The first heavy-hole miniband of a Ge/SiGe superlattice with three layers in 4.5 nm

At zero in-plane momentum, a heavy hole's envelope u(z) has H = −(d/dz) p (d/dz) + V, with p = (38.1/m) meV nm² for a relative mass m. These model layers repeat without end:

layer | material | d (nm) | V (meV) | m
1 | Si0.3Ge0.7 | 1 | 210 | 0.22
2 | Ge | 2 | 0 | 0.2
3 | Si0.15Ge0.85 | 1.5 | 100 | 0.21

Enclose miniband 1 for all Bloch vectors, in meV.

All bounds are rounded outwards (lower ones down, upper ones up). Widths, gaps and percentages come from the printed bounds.

A free (Neumann) cut lets u jump, so it can only lower the levels. A hard (Dirichlet) one forces u = 0, and can only raise them. Neither leaves any dependence on the Bloch vector. Cutting all three interfaces leaves boxes with levels V + p(jπ/d)², from j = 0 if free and j = 1 if hard. Here p ≈ 173.18, 190.50, 181.4286 and pπ²/d² ≈ 1709.2, 470.04, 795.83. Rounded outwards, the free levels start 0, 100 and the hard ones 471, 896.

Each level is certified by a count. A layer's solution with end values u and w gives ⟨H − E⟩ = a(u² + w²) − 2buw, where q = √(|E − V|/p), a = pq cot qd and b = pq/sin qd (hyperbolic if E < V). Adding these forms gives an exact Schur complement, a cyclic matrix in which neighbouring interfaces couple by −b (the last by +b if u is antiperiodic). So the levels below E number Σ ⌊qd/π⌋, over layers with E > V, plus that matrix's negative pivots (Wittrick–Williams).

By Floquet theory the bottom of miniband 1 is the first periodic level. At E = 67.5, with p and q unrounded in the later columns:

layer | E − V | q | qd | a | b
1 | −142.5 | 0.9071 | 0.907 | 218.265 | 151.529
2 | 67.5 | 0.5953 | 1.191 | 45.329 | 122.121
3 | −32.5 | 0.4232 | 0.635 | 136.782 | 113.194

From the interface before layer 1, the diagonal is 355.047, 263.594, 182.111 and the corner entry −113.194. These rounded entries have pivots 355, 199, 0.0043, of the same signs as the exact ones, so the count is 0 + 0 = 0 and the bottom is above 67.5.

The top of miniband 1 is the first antiperiodic level. At E = 118:

layer | E − V | q | qd | a | b
1 | −92 | 0.7289 | 0.729 | 202.815 | 158.748
2 | 118 | 0.7870 | 1.574 | −0.491 | 149.931
3 | 18 | 0.3150 | 0.472 | 111.816 | 125.572

From the interface before layer 1, the diagonal is 314.631, 202.324, 111.325 and the corner entry 125.572. These rounded entries have pivots 315, 122, −0.11, of the same signs as the exact ones, so the count is 0 + 1 = 1 and the top is below 118.

Bisecting on the same count gives the levels for each choice of cut:

cut at | bottom ≥ | top ≤ | excess over the last row's width | time
every interface | 0 | 471 | 833% | –
middle of layer 1 only | 64.2 | 124.4 | 19% | 42 ms on average
middle of layer 2 only | 65 | 208 | 183% | –
middle of layer 3 only | 60.9 | 134.4 | 46% | –
no cut | 67.50 | 117.97 | – | 24 ms

The free cut in layer 1 loses about 3.3 at the bottom. Adding γu² just after it and subtracting γu² just before it changes nothing in the uncut crystal, but makes the bound 66.67 at γ = 21, 67.50 at γ = 41 and 63.05 at γ = 83 meV nm. These γ are chosen from the uncut crystal's edge state, as about half, once and twice its p(du/dz)/u ≈ 41.3 there.

With no cut, the bottom is also at most 67.51 and the top at least 117.96, so the width lies in [50.45, 50.47]. Miniband 2 starts in [214.07, 214.08], so the gap above lies in [96.10, 96.12].